Weighted clusters for the spin-1 bilinear-biquadratic model on a five-coordinated tetragonal net, J = (1, 0.2, 0.8), b = 1.5

Spins 1 sit on an infinite five-coordinated tetragonal net. Its 3D cell has eight sites (A1 to A8), and A6(1,−1,0) is A6 shifted by (1,−1,0) cells. Each cell's 20 bonds form three symmetry classes:
class 1, J₁ = 1: A1–A6, A1–A6(1,−1,0), A2–A4, A2–A4(−1,1,0), A3–A7(1,0,0), A3–A7(0,−1,0), A5–A8, A5–A8(1,1,0) (making chains)
class 2, J₂ = 0.2: A1–A3, A1–A8(0,0,1), A2–A5(−1,0,0), A2–A7, A3–A4, A4–A8, A5–A6(1,0,−1), A6–A7 (making chains)
class 3, J₃ = 0.8: A1–A2, A3–A5, A4–A6(1,−1,−1), A7–A8(0,1,1) (making dimers)
H = Σ J [Sᵢ·Sⱼ + b (Sᵢ·Sⱼ)²] counts each bond once, with b = 1.5 and ħ = 1. Bound the ground-state energy per site, e.

Bounds are rounded outwards (lower ones down, upper ones up). Unless stated otherwise, gaps and percentages come from the printed numbers.

Let c₁, c₂, c₃ be the means of ⟨S·S⟩ over each class and q₁, q₂, q₃ those of ⟨(S·S)²⟩ over each class. Then e = c₁ + 0.2 c₂ + 0.4 c₃ + 1.5 q₁ + 0.3 q₂ + 0.6 q₃. One bond has S·S = −2, −1, 1 at total spin 0, 1, 2, with levels 4, 0.5, 2.5 in class 1; 0.8, 0.1, 0.5 in class 2; 3.2, 0.4, 2 in class 3. Term by term, e ≥ 0.5 + 0.1 + (1/2) × 0.4 = 0.8000.

Any state bounds e from above. These repeat a unit along the given cell vectors, perhaps with commuting or disjoint gates on top, so that interval arithmetic can evaluate them on the infinite lattice.
optimized unit | repeated by | e ≤
eight unentangled spins | (1,0,0) (0,1,0) (0,0,1) | 2.4 + 10⁻⁶
two 9-site and one 6-site cluster | (1,0,0) (0,3,0) (0,0,1) | 2.0081
two 9-site and one 6-site cluster joined by two 3-site and nine 2-site gates | (1,0,0) (0,3,0) (0,0,1) | 1.9481

For Anderson's cluster bound, spread one cell's total couplings, 8 for c₁, 1.6 for c₂, 3.2 for c₃, 12 for q₁, 2.4 for q₂ and 4.8 for q₃, over the matching terms in a cluster, to make an operator W. Averaged over its symmetry copies, ⟨W⟩ = 8e in the ground state, so e ≥ λ/8 for its lowest eigenvalue λ. The weights can be tuned, and other terms added with weights that cancel over equivalent places, since neither changes that average. These are five of 38 clusters tried with tuned weights, each the best trade-off of bound and simplicity in its size range, except IV, picked as a weaker contrast:
I, a class-1 bond with three of its eight neighbours: A1, A6, A7, A2, A6(1,−1,0)
II, A1 with four of its five neighbours and one further site: A1, A8(0,0,1), A2, A6(1,−1,0), A6, A7
III, A1 with its five neighbours and two further sites: A1, A8(0,0,1), A3, A2, A6(1,−1,0), A6, A7, A4(0,0,1)
IV, a hexagon with two of its 16 neighbours: A1, A2, A4, A2(1,−1,0), A1(1,−1,0), A6(1,−1,0), A5(0,−1,0), A8(0,0,1)
V, A1 with its five neighbours and three further sites: A1, A8(0,0,1), A3, A2, A6(1,−1,0), A6, A7(0,−1,0), A7, A4(0,0,1)

The table has certified lower bounds on e, with the number of free weights in brackets. The gap is from a row's best bound to the best trial state's energy, relative to 1.2519, that state's depth below the infinite-temperature energy 3.2.
cluster | sites | bonds by class | equal weights | tuned weights | added pair terms | added four-site terms | gap | seconds
I | 5 | 2+2+1 | 1.3865 | 1.4605 (4) | none free | none free | 39% | <0.1
II | 6 | 2+3+1 | 1.4373 | 1.5045 (6) | 1.5054 (8) | none free | 35% | 0.2
III | 8 | 2+5+2 | 1.4452 | 1.5379 (12) | 1.5562 (20) | 1.5563 (23) | 31% | 3
IV | 8 | 4+2+2 | 1.3696 | 1.3726 (2) | none free | none free | 46% | 0.5
V | 9 | 3+5+3 | 1.3292 | 1.5458 (16) | 1.5618 (30) | not run | 31% | 10
On V, tuned weights close 35% of the gap from 1.3292 and added pair terms 2.6%. The 6 sites of II beat the 8 of IV by 0.1328.

Number the sites of III from 1 to 8. Each row's terms share its weight evenly.
for | terms | equal weight | mean in a ground state of that W | tuned weight
c₁ | 1–5 | 4 | −0.845 | 4.38
c₁ | 1–6 | 4 | −0.932 | 3.62
c₂ | 1–2 | 0.32 | −0.024 | 0.81
c₂ | 1–3 | 0.32 | −0.012 | 0.75
c₂ | 2–8 | 0.32 | −0.775 | 0.01
c₂ | 4–7 | 0.32 | −0.903 | 0.01
c₂ | 6–7 | 0.32 | −0.071 | 0.02
c₃ | 1–4 | 1.6 | −0.161 | 2.47
c₃ | 5–8 | 1.6 | −0.452 | 0.73
q₁ | 1–5 | 6 | 1.012 | 6.64
q₁ | 1–6 | 6 | 1.003 | 5.36
q₂ | 1–2 | 0.48 | 1.283 | 0.89
q₂ | 1–3 | 0.48 | 1.220 | 0.68
q₂ | 2–8 | 0.48 | 1.037 | 0.15
q₂ | 4–7 | 0.48 | 1.005 | 0.03
q₂ | 6–7 | 0.48 | 1.234 | 0.65
q₃ | 1–4 | 2.4 | 1.159 | 3.2
q₃ | 5–8 | 2.4 | 1.074 | 1.6
Equal weights let c₂ be −0.903 on 4–7 but −0.012 on the equivalent 1–3. Tuning gives these two terms the weights 0.010 and 0.75, and both means become −0.026 in a mixture of the tuned W's lowest states. For total Sᶻ = 0, 1, 2, 3, 4, W's lowest levels are 12.3034, 12.3034, 12.3036, 12.3397, 12.4082, and no other sector goes below the least of them. With these rounded weights, interval Cholesky factorization proves W ≥ 12.3033, so e ≥ 1.5379.

That optimum still tells apart operators that the lattice makes equivalent. Added terms equalize the sets (a), (b) and (c) in turn, each the best of up to four tried, using six of the eight further free weights.
set | added terms | mean just before its turn | weight
(a) | (S·S)² on 1–7 | 1.403 | −0.144
(a) | (S·S)² on 2–5 | 1.478 | −0.021
(a) | (S·S)² on 3–4 | 2.708 | 0.165
(b) | S·S on 1–7 | −0.017 | −0.067
(b) | S·S on 2–5 | 0.035 | −0.008
(b) | S·S on 3–4 | 0.529 | 0.075
(c) | (S·S)² on 1–8 | 1.311 | −0.148
(c) | (S·S)² on 2–3 | 2.219 | 0.019
(c) | (S·S)² on 4–6 | 1.488 | 0.129
The 18 earlier weights are now 4.537, 3.463, 0.733, 0.844, −0.005, −0.005, 0.033, 2.493, 0.707, 6.763, 5.237, 0.49, 1.597, 0.069, −0.014, 0.258, 3.478, 1.322. With this rounding, W ≥ 12.4487, so e ≥ 1.5560, a gain of 0.0181. With unrounded weights, the three steps bring 59%, 32% and 9% of the gain. The table's 1.5562 comes from a separate certificate, with all 20 free weights tuned to seven decimals.

The best lower bound is the table's entry for V with added pair terms, whose certificate isn't printed. So 1.5618 ≤ e ≤ 1.9481, which is 0.4519 to 0.8382 below the unentangled state's 2.4.
uncertified mean | optimum of cluster V | best trial state | difference × coefficient in e
c₁ | −0.8514 | −0.5840 | 0.2674
c₂ | −0.0486 | −0.0037 | 0.0090
c₃ | −0.2937 | −0.1913 | 0.0410
q₁ | 1.0103 | 1.0364 | 0.0392
q₂ | 1.1959 | 1.2130 | 0.0051
q₃ | 1.1103 | 1.1513 | 0.0246
The last column adds up to 0.3863, which is cluster V's gap.

Retuning cluster III, without added terms, at other values of b gives these bounds, beside some of its uncertified means:
b | e ≥ | q₁ | q₂ | q₃
0 | −2.0196 | 2.44 | 1.87 | 2.25
0.5 | −0.2816 | 1.34 | 1.62 | 1.68
1 | 0.6894 | 1.03 | 1.28 | 1.21
2 | 2.3664 | 1.00 | 1.11 | 1.06
2.5 | 3.1878 | 1.00 | 1.09 | 1.04
3.5 | 4.8196 | 1.00 | 1.08 | 1.03
Used as a trial state at another b, the original ground state has energy e + (q₁ + 0.2 q₂ + 0.4 q₃)(b − 1.5), which can't be below that row's bound. Since e ≤ 1.9481, b = 0.5 gives q₁ + 0.2 q₂ + 0.4 q₃ ≤ (−0.2816 − 1.9481)/(−1) ≤ 2.230.